Lehmann's bounds on three ³Σu⁺ levels of H₆⁴⁺ (line, R = 3 bohr)

Two electrons move in the continuum around fixed nuclei: H(1), H(2), H(3), H(4), H(5) and H(6) lie on a line in that order, with spacing R, where R = 3. In atomic units Ĥ = h₁ + h₂ + 1/r₁₂, with h = −∇²/2 − 1/r_H(1) − 1/r_H(2) − 1/r_H(3) − 1/r_H(4) − 1/r_H(5) − 1/r_H(6). Energies omit the nuclear repulsion, 5·1/3 + 4·1/6 + 3·1/9 + 2·1/12 + 1/15 = 2.9. The point group is D∞h, of whose rotations about the z axis only multiples of 45° are used to sort the states. In the sector ³Σu⁺ (transforming like z), the levels are E₀ ≤ E₁ ≤ …, with each multiplet counted once. Enclose the lowest few together.

Energy bounds are rounded outwards (lower ones and ρ down, upper ones up), and certified gaps are rounded up. Heights above E₀ and their percentages come from the printed bounds.

The states of h below −1.04 are counted by the eigenvalues above 1 of its Birman–Schwinger kernel. Expanding that in 1710 Sturmians, with a bound on the rest, shows that eigenvalue number 9 is at most 0.971, so there are only 8: 3×σg + 3×σu + πu. Gaussian orbitals |i⟩ approximate those, and πg + 2×σg + 2×πu + σu more allow for correlation. Bounds on their residuals prove h ≥ Σ eᵢ|i⟩⟨i| − 1.04(1 − P), where P projects on all 17. These are the main ones used below, with their radius about the centre of charge, their mean inverse distance from each kind of centre (which shows where they sit) and their e:

orbital | √⟨r²⟩ | ⟨1/r_H(1)⟩ | ⟨1/r_H(2)⟩ | ⟨1/r_H(3)⟩ | e
1σg | 2.54 | 0.15 | 0.29 | 0.64 | −1.6842
1σu | 3.89 | 0.18 | 0.44 | 0.44 | −1.5911
2σg | 4.81 | 0.24 | 0.50 | 0.31 | −1.4899
2σu | 4.55 | 0.25 | 0.36 | 0.48 | −1.3993
3σg | 7.0 | 0.50 | 0.27 | 0.19 | −1.2178
3σu | 6.8 | 0.48 | 0.30 | 0.23 | −1.1910

Without repulsion a configuration has its bare energy, the sum of its e. A state with an electron outside P is only known to lie above −1.6842 − 1.04 = −2.7242, a ceiling on every bound from these orbitals. Bazley's projection restores part of the repulsion: by Cauchy–Schwarz, 1/r₁₂ is at least the operator that is (Q r₁₂ Q)⁻¹ on a set Q of configurations and 0 elsewhere, so that replacement lowers every level.

Alone in Q, a configuration is lifted by 1/⟨r₁₂⟩, which is less than its true ⟨1/r₁₂⟩, while the others stay at their bare energies. The lowest few are:

sector | configuration | bare | ⟨r₁₂⟩ | bare + 1/⟨r₁₂⟩ | ⟨1/r₁₂⟩
³Σu⁺ | 1σg 1σu | −1.6842 − 1.5911 = −3.2753 | 5.247 | −3.08 | 0.225
³Σu⁺ | 1σg 2σu | −1.6842 − 1.3993 = −3.0835 | 4.678 | −2.87 | 0.265
³Σu⁺ | 1σu 2σg | −1.5911 − 1.4899 = −3.0810 | 6.764 | −2.93 | 0.201
³Σu⁺ | 2σg 2σu | −1.4899 − 1.3993 = −2.8892 | 7.591 | −2.76 | 0.177
³Σu⁺ | 1σg 3σu | −1.6842 − 1.1910 = −2.8752 | 6.728 | −2.73 | 0.188
³Σu⁺ | 1σu 3σg | −1.5911 − 1.2178 = −2.8089 | 7.136 | −2.67 | 0.191
³Σu⁺ | 2σg 3σu | −1.4899 − 1.1910 = −2.6809 | 7.272 | −2.54 | 0.203

That projection supplies a ρ ≤ Eₙ. Take the lowest n Ritz functions ψ of K correlated Gaussians, with upper bounds λ and residuals r = (Ĥ − λ)ψ. If their matrix of (Ĥ − x)(Ĥ − ρ) has k negative eigenvalues, then at least k levels lie between x and ρ, so Eₙ₋ₖ > x. That is Lehmann's bound. Even with half its kinetic energy, h is certified to stay above −3.1. So with T the electrons' kinetic energy and any s > 0, Ĥ + c ≥ (T + s)/2 for c = 6.2 + s/2. Dividing the product by Ĥ + c gives a weighted bound, in which (ρ + c)μ takes the place of ‖r‖² when x is near λ, for a certified μ ≥ 2⟨r|(T + s)⁻¹|r⟩. For comparison, "one by one" estimates the gap from applying that to single functions from the top down, each taking as its ρ the better of the result for the level above and Bazley's bound on it.

³Σu⁺ has 5·4 (σg⊗σu) + 3·1 (πu⊗πg) = 23 configurations. With Q made from the lowest orbitals:

orbitals | size of Q | E₀ ≥ | E₁ ≥ | E₂ ≥ | E₃ ≥
2 | 1 | −3.0847 | −3.0835 | −3.0810 | −2.8892
3 | 2 | −3.0844 | −3.0835 | −2.9059 | −2.8892
4 | 4 | −3.0842 | −2.9080 | −2.8752 | −2.8439
8 | 9 | −3.0840 | −2.9061 | −2.8461 | ceiling
13 | 14 | −3.0837 | −2.9056 | −2.8459 | ceiling
17 | 23 | −3.0833 | −2.9038 | −2.8435 | ceiling

Take n = 3, ρ = −2.725, s = 1 and c = 6.7. In brackets is each Ritz value's gap to its weighted lower bound, with both rounded outwards:

K | λ₀ | λ₁ | λ₂ | seconds
12 | −3.050 (1.948) | −2.859 (1.075) | −2.784 (0.755) | 0.8
24 | −3.073 (0.711) | −2.887 (0.518) | −2.822 (0.419) | 1.7
48 | −3.0800 (0.0731) | −2.8985 (0.2163) | −2.8354 (0.1975) | 4.3
96 | −3.0816 (0.0095) | −2.9008 (0.0249) | −2.8392 (0.0523) | 14
192 | −3.08194 (0.00091) | −2.9013 (0.0032) | −2.8398 (0.0068) | 53
384 | −3.081978 (0.000098) | −2.90136 (0.00031) | −2.83987 (0.00063) | 210

At K = 384, the certified gaps compare with the estimates from the matrix's diagonal alone:

level | ‖r‖²/(ρ − λ) | unweighted gap | μ(ρ + c)/(ρ − λ) | weighted gap | one by one
E₀ | 0.0197/0.356978 ≈ 0.055 | 0.058 | 8.73×10⁻⁶·3.975/0.356978 ≈ 9.7×10⁻⁵ | 0.000098 | 0.00018
E₁ | 0.0208/0.17636 ≈ 0.12 | 0.16 | 1.36×10⁻⁵·3.975/0.17636 ≈ 0.00031 | 0.00031 | 0.00086
E₂ | 0.0246/0.11487 ≈ 0.21 | 0.18 | 1.79×10⁻⁵·3.975/0.11487 ≈ 0.00062 | 0.00063 | 0.00062

level | leading configurations (uncertified) | best enclosure | height above E₀
E₀ | 1σg 1σu 87%, 1σu 2σg 9% | [−3.082076, −3.081978] | —
E₁ | 1σu 2σg 69%, 2σg 2σu 13% | [−2.90167, −2.90136] | [0.180308, 0.180716] (±0.11%)
E₂ | 1σg 2σu 73%, 1σg 3σu 15% | [−2.84050, −2.83987] | [0.241478, 0.242206] (±0.15%)